Ising model on the hcp lattice, with J₁, J₁′, J₂, J₄′ and h

The infinite hcp lattice consists of the integer points (x, y, z) with x − y ≡ 0 mod 3 for even z and x − y ≡ 1 mod 3 for odd z, with metric R² = x² + xy + y² + 2z². Each site has a spin σ = ±1, and H = Σ J σᵢσⱼ − Σ h σᵢ, counting each pair once, with couplings labelled by symmetry class.

class | R² | example | pairs per site
1 | 3 | (0,0,0) to (1,1,0), Δz = 0 | 3
1′ | 3 | (0,0,0) to (1,0,1), Δz = ±1 | 3
2 | 6 | (0,0,0) to (0,2,1) | 3
4′ | 9 | (0,0,0) to (3,0,0), Δz = 0 | 3

Bound the ground-state energy per site, E₀, for (J₁, J₁′, J₂, J₄′, h) = (3, 1, 2, −1, 28), (3, −1, 1, −2, 2), (20, −16, −4, 5, 55) and (10, −10, −2, 2, 5).

With spatial averages M = ⟨σ⟩ and C = ⟨σᵢσⱼ⟩, the energy per site is E = 3J₁C₁ + 3J₁′C₁′ + 3J₂C₂ + 3J₄′C₄′ − hM. An inequality that holds in every state of a small cluster can be averaged over all the cluster's symmetry images. That makes it a linear constraint on these moments in any configuration, periodic or not. Below, a, b, c, … are the values on a cluster's sites, in order, and brackets give the classes of their pairs. Each step adds a constraint that the last optimum violates, and minimizes E again. The steps were picked from a wider search, with the final certificate known.

For (3, 1, 2, −1, 28), E = −28M + 9C₁ + 3C₁′ + 6C₂ − 3C₄′. Term by term, E ≥ −49 at the moments (M, C₁, C₁′, C₂, C₄′) = (1, −1, −1, −1, 1).
On the pair a (0,0,0), b (1,1,0) [in class 1], L₁ = ⟨(1−a)(1−b)⟩ = 1 − 2M + C₁ ≥ 0. It was −2 at the last optimum; now linear programming gives E ≥ −31 at (1, 1, −1, −1, 1).
On (0,0,0), (0,2,1) [in class 2], L₂ = ⟨(1−a)(1−b)⟩ = 1 − 2M + C₂ ≥ 0. It was −2; now E ≥ −21 at (0, −1, −1, −1, 1).
On the equilateral triangle a (0,0,0), b (1,1,0), c (1,0,1) [ab in class 1; ac, bc in 1′], ⟨(a+b+c)²⟩ = 3 + 2C₁ + 4C₁′ ≥ 1, as the sum is odd, so L₃ = 1 + C₁ + 2C₁′ ≥ 0. It was −2; now E ≥ −19 at (1, 1, −1, 1, 1).
On (0,0,0), (1,0,1) [in class 1′], L₄ = ⟨(1−a)(1−b)⟩ = 1 − 2M + C₁′ ≥ 0. It was −2; now E ≥ −55/3 at (1/3, −1/3, −1/3, −1/3, 1).
On the tetrahedron a (0,0,0), b (1,1,0), c (1,0,1), d (0,2,1) [ab, cd in 1; ac, bc, bd in 1′; ad in 2], ⟨(a+b+c+d−1)²⟩ = 5 − 8M + 4C₁ + 6C₁′ + 2C₂ ≥ 1, so L₅ = 2 − 4M + 2C₁ + 3C₁′ + C₂ ≥ 0. It was −4/3; now E ≥ −17 at (1/2, 0, 0, 0, 1).
On a (0,0,0), b (1,1,0), c (−1,2,0), d (1,0,1), e (0,2,1) [ab, ac, bc, de in 1; ad, bd, be, ce in 1′; ae, cd in 2], ⟨(a+b+c+d+e−2)²⟩ = 9 − 20M + 8C₁ + 8C₁′ + 4C₂ ≥ 1, so L₆ = 2 − 5M + 2C₁ + 2C₁′ + C₂ ≥ 0. It was −1/2; now E ≥ −33/2 at (0, −1, 1/2, −1, 1).
On (0,0,0), (3,0,0), (1,0,1) [ac in 1′; bc in 2; ab in 4′], (b+c−a)² ≥ 1 gives L₇ = 1 − C₁′ + C₂ − C₄′ ≥ 0. It was −3/2; now E ≥ −81/5 at (3/5, 1/5, 1/5, 1/5, 1).
On the regular octahedron a (0,0,0), b (1,1,0), c (−1,2,0), d (1,0,1), e (−1,1,1), f (0,2,1) [ab, ac, bc, de, df, ef in 1; ad, ae, bd, bf, ce, cf in 1′; af, be, cd in 2], ⟨(a+b+c+d+e+f−3)²⟩ = 15 − 36M + 12C₁ + 12C₁′ + 6C₂ ≥ 1, so L₈ = 7 − 18M + 6C₁ + 6C₁′ + 3C₂ ≥ 0. It was −4/5; now E ≥ −47/3 at (2/3, 1/3, 1/3, 1/3, 1).
The certificate is E + 47/3 = 5L₁ + 3L₂ + L₇ + (2/3)L₈ + 2(1 − C₄′), in which no term is negative. From above, a search of periodic cells suggests σ = −1 only where 2x + 3z ≡ 1 mod 6 (6-site cell). Per cell 6 of 18, 6 of 18, 6 of 18 and 0 of 18 pairs are antiparallel, which matches the optimum, so E₀ = −47/3.
Relative to the ordering energy (a uniformly random configuration’s energy minus this one’s), 47/3, the gap went 213%, 98%, 34%, 21%, 17%, 8.5%, 5.3%, 3.4%, 0, and dropping one constraint reopens it to 21% (L₁), 8.5% (L₂), 5.3% (L₇) or 3.4% (L₈). For general couplings the multipliers are (h − 6J₁′ − 6J₂)/2 on L₁, (3h − 18J₁ − 6J₁′ − 6J₂)/4 on L₂, (6J₁ + 6J₂ − h)/2 on L₇, (6J₁ + 6J₁′ + 6J₂ − h)/12 on L₈ and (h − 6J₁ − 6J₂ − 6J₄′)/2 on (1 − C₄′). Varying h alone, the proof holds for 24 ≤ h ≤ 30. Below 24 the structure is beaten by σ = −1 only where x + y ≡ 0 mod 3 (6-site cell), with moments (1/3, −1/3, 1/9, 1/9, 1).

For (3, −1, 1, −2, 2), E = −2M + 9C₁ − 3C₁′ + 3C₂ − 6C₄′. With L₁ to L₈, E ≥ −15 at (0, −1, 1, 1, 1).
On (0,0,0), (1,1,0), (−1,2,0) [all pairs in class 1], (a+b+c)² ≥ 1 gives L₉ = 1 + 3C₁ ≥ 0. It was −2; now E ≥ −29/3 at (1/3, −1/3, 1, 1, 1).
The certificate is E + 29/3 = L₁ + 3L₇ + (8/3)L₉ + 3(1 − C₄′). Take σ = −1 only where x + y ≡ 0 mod 3 (6-site cell). Per cell 12 of 18, 8 of 18, 8 of 18 and 0 of 18 pairs are antiparallel, and the moments are (1/3, −1/3, 1/9, 1/9, 1), so E₀ = −29/3.
Relative to the ordering energy, 29/3, the gap went 55%, 0, and dropping one constraint reopens it to 9.2% (L₁), 55% (L₇) or 55% (L₉). The simpler choice of σ = −1 only where x + y + z ≡ 0 mod 2 (4-site cell) has moments (0, −1/3, 1/3, −1, −1/3), so the certificate's nonzero terms are L₁ = 2/3 and 1 − C₄′ = 4/3, and it lies 2/3 + 3·(4/3) = 14/3 above the lower bound.

For (20, −16, −4, 5, 55), E = −55M + 60C₁ − 48C₁′ − 12C₂ + 15C₄′. With L₁ to L₉, E ≥ −340/3 at (1/3, −1/3, 1, 1, −1).
On the regular tetrahedron a (2,−1,0), b (0,0,0), c (1,1,0), d (1,0,1) [ab, ac, bc in 1; ad, bd, cd in 1′], ⟨(a+b+c−d−1)²⟩ = 5 − 4M + 6C₁ − 6C₁′ ≥ 1, so L₁₀ = 2 − 2M + 3C₁ − 3C₁′ ≥ 0. It was −8/3; now E ≥ −212/3 at (1/3, −1/3, 1/9, 1, −1).
On the centred triangle a (0,0,0), b (3,0,0), c (1,1,0), d (0,3,0) [ac, bc, cd in 1; ab, ad, bd in 4′], ⟨(a+b+c+d−1)²⟩ = 5 − 8M + 6C₁ + 6C₄′ ≥ 1, so L₁₁ = 2 − 4M + 3C₁ + 3C₄′ ≥ 0. It was −10/3; now E ≥ −60 at (1, 1, 1, 1, −1/3).
On (0,0,0), (3,0,0) [in class 4′], L₁₂ = ⟨(1−a)(1−b)⟩ = 1 − 2M + C₄′ ≥ 0. It was −4/3; now E ≥ −111/2 at (1/2, 0, 1/3, 1, 0).
On the sites of L₆, ⟨(a+b+c−d−e)²⟩ = 5 + 8C₁ − 8C₁′ − 4C₂ ≥ 1, so L₁₃ = 1 + 2C₁ − 2C₁′ − C₂ ≥ 0. It was −2/3; now E ≥ −95/2 at (1/2, 0, 1/3, 1/3, 0).
On a (2,−1,0), b (0,0,0), c (1,1,0), d (−1,2,0), e (0,3,0), f (1,0,1), g (0,2,1), add these lines, whose means follow the arrows:
  f + g − 2(a + b + c + d + e) → −8M
  ab + ac + bc + bd + cd + ce + de + fg → 8C₁
  −(af + bf + cf + cg + dg + eg) → −6C₁′
  −(bg + df) → −2C₂
  ad + be → 2C₄′
Over 2⁷ states the least sum is −6, so L₁₄ = 3 − 4M + 4C₁ − 3C₁′ − C₂ + C₄′ ≥ 0. It was −1/3; now E ≥ −134/3 at (1/3, 1/9, 5/9, 1/9, −1/3).
The certificate is E + 134/3 = (31/6)L₁₀ + (7/6)L₁₁ + 3L₁₂ + (7/2)L₁₃ + (17/2)L₁₄. Take σ = −1 only at (2,−1,0), (0,0,0), (4,1,0), (0,−1,1), (1,0,1), (5,1,1), with periods (0,0,2), (3,3,0), (−3,6,0) (18-site cell). Per cell 24 of 54, 12 of 54, 24 of 54 and 36 of 54 pairs are antiparallel, which matches the optimum, so E₀ = −134/3.
Relative to the ordering energy, 134/3, the gap went 154%, 58%, 34%, 24%, 6.3%, 0, and dropping one constraint reopens it to 9.3% (L₁₀), 5.2% (L₁₁), 3.0% (L₁₂), 6.7% (L₁₃) or 6.3% (L₁₄). As C₁′ = 5/9 − (5/9)L₁₀ + (1/9)L₁₁ − L₁₂ − (2/3)L₁₃ + (2/3)L₁₄, any configuration within ε of E₀ has 5/9 − (1/3)ε ≤ C₁′ ≤ 5/9 + (2/21)ε.

For (10, −10, −2, 2, 5), E = −5M + 30C₁ − 30C₁′ − 6C₂ + 6C₄′. With L₁ to L₁₄, E ≥ −55/2 at (−1/2, −1/3, 2/3, −1, −1).
On the sites of L₃, (a+b−c)² ≥ 1 gives L₁₅ = 1 + C₁ − 2C₁′ ≥ 0. It was −2/3; now E ≥ −43/2 at (−1/2, −1/3, 1/3, −1/3, −1).
On a (2,−1,0), b (0,0,0), c (3,0,0), d (1,1,0), e (1,0,1) [ab, ac, ad, bd, cd in 1; ae, be, de in 1′; ce in 2; bc in 4′], ⟨(a+b+c+d−e)²⟩ = 5 + 10C₁ − 6C₁′ − 2C₂ + 2C₄′ ≥ 1, so L₁₆ = 2 + 5C₁ − 3C₁′ − C₂ + C₄′ ≥ 0. It was −4/3; now E ≥ −187/10 at (−1/10, 1/5, 3/5, 1/5, −1).
On a (0,0,0), b (1,1,0), c (−1,2,0), d (0,3,0), e (1,0,1), f (−1,1,1), g (2,1,1), k (0,2,1), add:
  2(ab + ac + cd + ef + eg + fk) + bc + ek → 14C₁
  −2(ae + af + bg + bk + cf + dk) − 3(be + ck) → −18C₁′
  2dg − 2(ak + bf) → −2C₂
  2(ad + fg) → 4C₄′
Over 2⁸ states the least sum is −10, so L₁₇ = 5 + 7C₁ − 9C₁′ − C₂ + 2C₄′ ≥ 0. It was −6/5; now E ≥ −417/23 at (5/23, −7/69, 29/69, −1/23, −19/69).
On the sites of L₁₇, add:
  −(a + c + e + f) − 2(d + g) → −8M
  3(ac + ef) + 2(ab + bc + cd + eg + ek + fk) + bd + gk → 20C₁
  −(bg + dk) − 2(ae + af + be + bk + cf + ck) → −14C₁′
  2dg − 2(ak + bf + ce) → −4C₂
  2(ad + fg) → 4C₄′
Over 2⁸ states the least sum is −10, so L₁₈ = 5 − 4M + 10C₁ − 7C₁′ − 2C₂ + 2C₄′ ≥ 0. It was −20/69; now E ≥ −125/7 at (1/7, −1/7, 3/7, −1/7, −1/7).
The certificate is E + 125/7 = (43/70)L₁₀ + (129/70)L₁₃ + (3/7)L₁₆ + (129/70)L₁₇ + (33/35)L₁₈. Take σ = −1 only where 2x − 4y + 7z ≡ 0, 1, 2, 3, 6, 11 mod 14 (14-site cell). Per cell 24 of 42, 12 of 42, 24 of 42 and 24 of 42 pairs are antiparallel, which matches the optimum, so E₀ = −125/7.
Relative to the ordering energy, 125/7, the gap went 54%, 20%, 4.7%, 1.5%, 0, and dropping one constraint reopens it to 7.6% (L₁₃), 0.80% (L₁₆), 4.7% (L₁₇) or 1.5% (L₁₈). Dropping just L₁₀ costs nothing. The simpler choice of σ = −1 only where x + y + z ≡ 0 mod 2 (4-site cell) has moments (0, −1/3, 1/3, −1, −1/3), so the certificate's nonzero terms are L₁₃ = 2/3 and L₁₈ = 2/3, and it lies (129/70)·(2/3) + (33/35)·(2/3) = 13/7 above the lower bound.

The searches whose results were kept took 1 s.